Klein–Gordon levels of a spinless particle in a logarithmically softened charge, from both sides

In the continuum in two dimensions (ħ = c = 1, unit mass), (E − V)²ψ = (1 − ∇²)ψ with V = −0.5 ln(1 + 4/r). Bound the lowest positive E for m = 0, |m| = 1 and |m| = 2. Errors are relative to the binding energy 1 − E.

Bounds are rounded outwards (lower ones down, upper ones up). Errors come from the printed numbers.

In each sector, and for any φ(r), completing a square gives 1 − ∇² ≥ M = 1 + φ′ + (2|m| + 1)φ/r − φ². A solution needs (E − V)² ≥ M somewhere, and V ≤ 0, so E ≥ inf L with L = V + √M. From above, a trial energy E < 1 is at or above the level once ⟨(E − V)²⟩ ≥ 1 + ⟨p²⟩ in some state, so any reduced radial function u gives E ≤ ⟨V⟩ + √(1 + ⟨p²⟩ − ⟨V²⟩ + ⟨V⟩²). From a simple start, and with coefficients from convex optimization, each step adds the term that does best and can be rounded and proved in interval arithmetic, with near ties going to the shorter formula. A few of the others, picked by rank, are compared with it, using unrounded and uncertified optima. The tables give L at a few radii, the lower bound's error, and the time to round and prove it. Errors are measured from the middle of a validated node count's interval.

Take m = 0.
1. With φ = 0.7, M = 0.7/r + 0.51 and L ≥ 0.275, tightest at r ≈ 0.64.
2. Adding 1/(0.5 + r) removes 95% of the error. That gain would be 85% as large with e^(−2r) and 37% with r e^(−r). With φ = 0.92 − 0.365/(0.5 + r), M = 0.92/r + 0.1536 − 0.365/(r(0.5 + r)) + 0.6716/(0.5 + r) + 0.231775/(0.5 + r)² and L ≥ 0.3694, tightest at r ≈ 0.19 and 1.4.
3. Adding r/√(0.01 + r²) removes 63% of the error. That gain would be 83% as large with 1/(0.05 + r) and 8.2% with e^(−0.2r). With φ = 0.81 − 0.37/(0.5 + r) + 0.1065r/√(0.01 + r²), φ′ + φ/r = 0.81/r − 0.74/(r(1 + 2r)²) + 2.13(1 + 50r²)/(1 + 100r²)^(3/2) and L ≥ 0.3726, tightest at r ≈ 0.23 and 1.2.
4. Adding r e^(−r) removes 42% of the error. That gain would be 98% as large with r/(1 + r²) and 29% with r/(5 + r). With φ = 0.814 − 0.3739/(0.5 + r) + 0.1136r/√(0.01 + r²) − 0.0206r e^(−r), φ′ + φ/r = 0.814/r − 0.7478/(r(1 + 2r)²) + 2.272(1 + 50r²)/(1 + 100r²)^(3/2) + 0.0206(r − 2)e^(−r) and L ≥ 0.3734, tightest at r ≈ 0.27, 1.2 and ∞.
A node count gives 0.374494 < E < 0.374495.
step | L(0.08) | L(0.4) | L(0.98) | L(2) | L(4) | error | time
1 | 1.077 | 0.304 | 0.294 | 0.378 | 0.481 | 16% | 10 ms
2 | 0.4077 | 0.3733 | 0.3705 | 0.3707 | 0.3773 | 0.81% | 60 ms
3 | 0.3862 | 0.3744 | 0.3730 | 0.3743 | 0.3820 | 0.30% | 0.2 s
4 | 0.3926 | 0.3741 | 0.3736 | 0.3740 | 0.3744 | 0.17% | 0.4 s
u = √r e^(−0.68r) has ⟨p²⟩ = 0.4624, ⟨V⟩ ≈ −0.78397 and ⟨V²⟩ ≈ 0.71843, so the root is about 1.16558 and E ≤ 0.3817 (1.2%). u = √r e^(−0.781√(r² + 0.25)) has ⟨p²⟩ ≈ 0.463303, ⟨V⟩ ≈ −0.795858 and ⟨V²⟩ ≈ 0.725847, so the root is about 1.170831 and E ≤ 0.37498 (0.078%). The Schrödinger level, near 0.4296 with its rest mass, is too high by about 8.8%.

Take |m| = 1.
1. With φ = 0.6, M = 1.8/r + 0.64 and L ≥ 0.688, tightest at r ≈ 2.5.
2. Adding 1/(1 + r) removes 98% of the error. That gain would be 91% as large with e^(−0.5r). With φ = 0.7087 − 0.508/(1 + r), M = 2.1261/r + 0.49774431 − 1.524/(r(1 + r)) + 0.7200392/(1 + r) + 0.249936/(1 + r)² and L ≥ 0.7055, tightest at r ≈ 2.2 and ∞.
3. Adding r/√(0.25 + r²) removes 87% of the error. That gain would be 94% as large with r/(0.01 + r²). With φ = 0.646 − 0.507/(1 + r) + 0.06235r/√(0.25 + r²), φ′ + 3φ/r = 1.938/r − 0.507(3 + 2r)/(r(1 + r)²) + 0.4988(1 + 3r²)/(1 + 4r²)^(3/2) and L ≥ 0.705826, tightest at r ≈ 0.92 and 3.3.
A node count gives 0.7058757 < E < 0.7058758.
step | L(0.7) | L(1.7) | L(2.9) | L(4.7) | L(8) | error | time
1 | 0.840 | 0.698 | 0.689 | 0.704 | 0.727 | 6.1% | 10 ms
2 | 0.71053 | 0.70555 | 0.70554 | 0.70565 | 0.70580 | 0.13% | 0.1 s
3 | 0.705885 | 0.705871 | 0.705831 | 0.705858 | 0.705993 | 0.017% | 0.2 s
u = r^(3/2) e^(−0.57r) has ⟨p²⟩ = 0.3249, ⟨V⟩ ≈ −0.43278 and ⟨V²⟩ ≈ 0.21267, so the root is about 1.13997 and E ≤ 0.7072 (0.45%). u = r^(3/2) e^(−0.621√(r² + 1)) has ⟨p²⟩ ≈ 0.333477, ⟨V⟩ ≈ −0.438720 and ⟨V²⟩ ≈ 0.215604, so the root is about 1.144704 and E ≤ 0.70599 (0.039%).

Take |m| = 2.
1. With φ = 0.5, M = 2.5/r + 0.75 and L ≥ 0.8241, tightest at r ≈ 5.1.
2. Adding r/√(25 + r²) removes 92% of the error. That gain would be 94% as large with r e^(−0.1r). With φ = 0.365 + 0.1677r/√(25 + r²), M = 1.825/r + 0.866775 + 1.0062/√(25 + r²) − 0.122421r/√(25 + r²) − 0.02812329r²/(25 + r²) − 0.1677r²/(25 + r²)^(3/2) and L ≥ 0.82911, tightest at r ≈ 3.3 and 7.6.
3. Adding r/(0.5 + r) removes 73% of the error. That gain would be 94% as large with r/(0.25 + r²). With φ = 0.041 + 0.076r/√(25 + r²) + 0.4253r/(0.5 + r), φ′ + 5φ/r = 0.205/r + 0.38(30 + r²)/(25 + r²)^(3/2) + 1.7012(3 + 5r)/(1 + 2r)² and L ≥ 0.82945, tightest at r ≈ 6.7.
A node count gives 0.82957531 < E < 0.82957532.
step | L(2) | L(3.6) | L(5.6) | L(8.3) | L(10) | error | time
1 | 0.8649 | 0.8282 | 0.8243 | 0.8286 | 0.8318 | 3.2% | 20 ms
2 | 0.83362 | 0.82914 | 0.82927 | 0.82914 | 0.82940 | 0.27% | 80 ms
3 | 0.82989 | 0.82952 | 0.82949 | 0.82954 | 0.82980 | 0.074% | 0.2 s
u = r^(5/2) e^(−0.48r) has ⟨p²⟩ = 0.2304, ⟨V⟩ ≈ −0.275333 and ⟨V²⟩ ≈ 0.084643, so the root is about 1.105244 and E ≤ 0.82992 (0.20%). u = r^2.77 e^(−0.538r) has ⟨p²⟩ ≈ 0.23637382, ⟨V⟩ ≈ −0.27867757 and ⟨V²⟩ ≈ 0.08579216, so the root is about 1.10826118 and E ≤ 0.8295837 (0.0049%).

Without the node counts, the best bounds above put the steps from one of these levels to the next between 0.3308 and 0.3326, and between 0.12346 and 0.12376.